A lower bound from overlapping impurity models for 1,4-diphenylbutadiene in the Hubbard model

The molecule is C₁₆H₁₄, with the SMILES C(C=Cc1ccccc1)=Cc1ccccc1. Its 16 carbons, numbered in that order, have one π orbital each, and the 17 bonds are 1–2–…–9, 10–11–…–16, 1–10, 4–9 and 11–16. The Hamiltonian is H = −Σ tᵢⱼhᵢⱼ + U Σ nᵢ↑nᵢ↓, where hᵢⱼ = Σσ (c†ᵢσ cⱼσ + h.c.) hops along a bond. The hopping tᵢⱼ is 1.1 on 1–10 and 2–3, 0.9 on 1–2, 3–4 and 10–11, and 1 on the other bonds, with U = 2.

We bound E₀, the lowest energy of this finite lattice model with 16 π electrons, by writing H as small impurity models plus free electrons.

Bounds are rounded outwards (lower ones down, upper ones up, after a tiny safety margin that can shift even round values). Gaps and their percentages come from the printed numbers.

The Hückel levels are ±2.159, ±2.101, ±1.677, ±1.327, ±1 (twice), ±0.981 and ±0.489, so 16 free electrons close a shell below a gap of 0.978. The best determinant found gives −13.467 and a matrix-product state of bond dimension 320 gives E₀ ≤ −14.580. The difference, 1.113, serves as the correlation energy.

Let P be the spin-summed density matrix of free electrons at a temperature τ. For τ = 0.5, the best of seven tried for single atoms, the chemical potential is 0.00 and the occupations, each rounded from its full value, are 1.97 (×2), 1.93, 1.87, 1.76 (×2), 1.75, 1.45, 0.55, 0.25, 0.24 (×2), 0.13, 0.07 and 0.03 (×2). In P, atom i is tied to just one other orbital, its bath fᵢ ∝ Σ Pᵢⱼcⱼ over j ≠ i. Since 2n↑n↓ = (n − 1)² + (n − 1), we take from H, for each atom, the two-orbital piece (nᵢ − 1)² − vΣσ(c†ᵢσfᵢσ + h.c.), with fᵢ normalized. What remains has no interaction, and the lowest energies of all the parts add up to a lower bound, although the fᵢ overlap. A piece's lowest energy is 0.5 − √(0.25 + 4v²). Below, fᵢ is row i of 100P, rounded and without its smallest entries, for the first of the equivalent atoms; v is tuned; and the slack is the piece's mean in the symmetry-averaged trial state less its bound.

atoms | fᵢ ∝ | v | energy ≥ | slack
1, 2 | 65c₁₀ + 47c₂ − 9c₁₂ − 9c₁₆ − 7c₄ + 4c₁₄ | 0.49 | −0.6002 | 0.056
3, 10 | 65c₂ + 43c₄ − 11c₁₀ − 5c₆ − 5c₈ | 0.39 | −0.4265 | 0.070
4, 11 | 52c₅ + 52c₉ + 43c₃ − 16c₇ − 7c₁ | 0.6 | −0.8001 | 0.059
5, 9, 12, 16 | 58c₆ + 52c₄ − 18c₈ − 9c₂ | 0.44 | −0.5122 | 0.056
6, 8, 13, 15 | 58c₅ + 57c₇ − 18c₉ − 5c₃ | 0.64 | −0.8742 | 0.036
7, 14 | 57c₆ + 57c₈ − 16c₄ + 4c₂ | 0.41 | −0.4605 | 0.061

The 16 pieces add up to at least −10.1202. H's one-body matrix less theirs has eigenvalues e = ±0.995, ±0.881, ±0.548, ±0.288, ±0.070 and ±0.001 (three times), and the remainder is Σ e(n − 1) over those orbitals. With 16 electrons Σ e(n − 1) is at least −5.570, so E₀ ≥ −5.57 − 10.1202 = −15.6902. The 16 pieces' slacks add up to 0.860, which is 77% of the 1.1102 between this and the upper bound. The pieces take so much hopping that the gap at the Fermi level shrinks from 0.978 to almost nothing in the remainder.

With P unrounded, τ sets how far the baths reach. A piece can also be a bond with its baths (orthogonalized to it and each other), any one-body terms and tuned shares of U. Each bound is found and verified in about 0.1 s for atoms and 0.5 s for bonds, and gaps are shares of the correlation energy.

τ | neighbours' share of Σ Pᵢⱼ², i ≠ j | E₀ ≥ from 16 atoms | gap | E₀ ≥ from 17 bonds | gap
0.1 | 87% | −16.291 | 154% | −15.042 | 42%
0.2 | 89% | −16.084 | 135% | −15.032 | 41%
0.3 | 91% | −15.860 | 115% | −15.032 | 41%
0.5 | 95% | −15.689 | 100% | −14.967 | 35%
0.7 | 98% | −15.749 | 105% | −14.921 | 31%
1 | 99% | −15.936 | 122% | −14.978 | 36%
2 | 99.9% | −16.291 | 154% | −15.143 | 51%

At τ = 0.7, the 20 connected triples with their baths (up to six orbitals, 21 s) give E₀ ≥ −14.728, a gap of 13%. Without baths, the bounds and gaps are −21.468 (619%) for atoms, −19.280 (422%) for bonds, −16.640 (185%) for triples and −15.291 (64%) for connected sets of four. At best, −14.728 ≤ E₀ ≤ −14.580. At other U, the best of those temperatures give:

U | best determinant | E₀ ≤ | τ | E₀ ≥ from atoms | gap | τ | E₀ ≥ from bonds | gap
0.5 | −19.467 | −19.536 | 0.2 | −19.666 | 188% | 0.1 | −19.565 | 42%
1 | −17.467 | −17.743 | 0.3 | −18.159 | 151% | 0.1 | −17.856 | 41%
4 | −7.884 | −9.962 | 1 | −12.047 | 100% | 1 | −10.520 | 27%
8 | −4.139 | −5.611 | 2 | −7.690 | 141% | 2 | −6.125 | 35%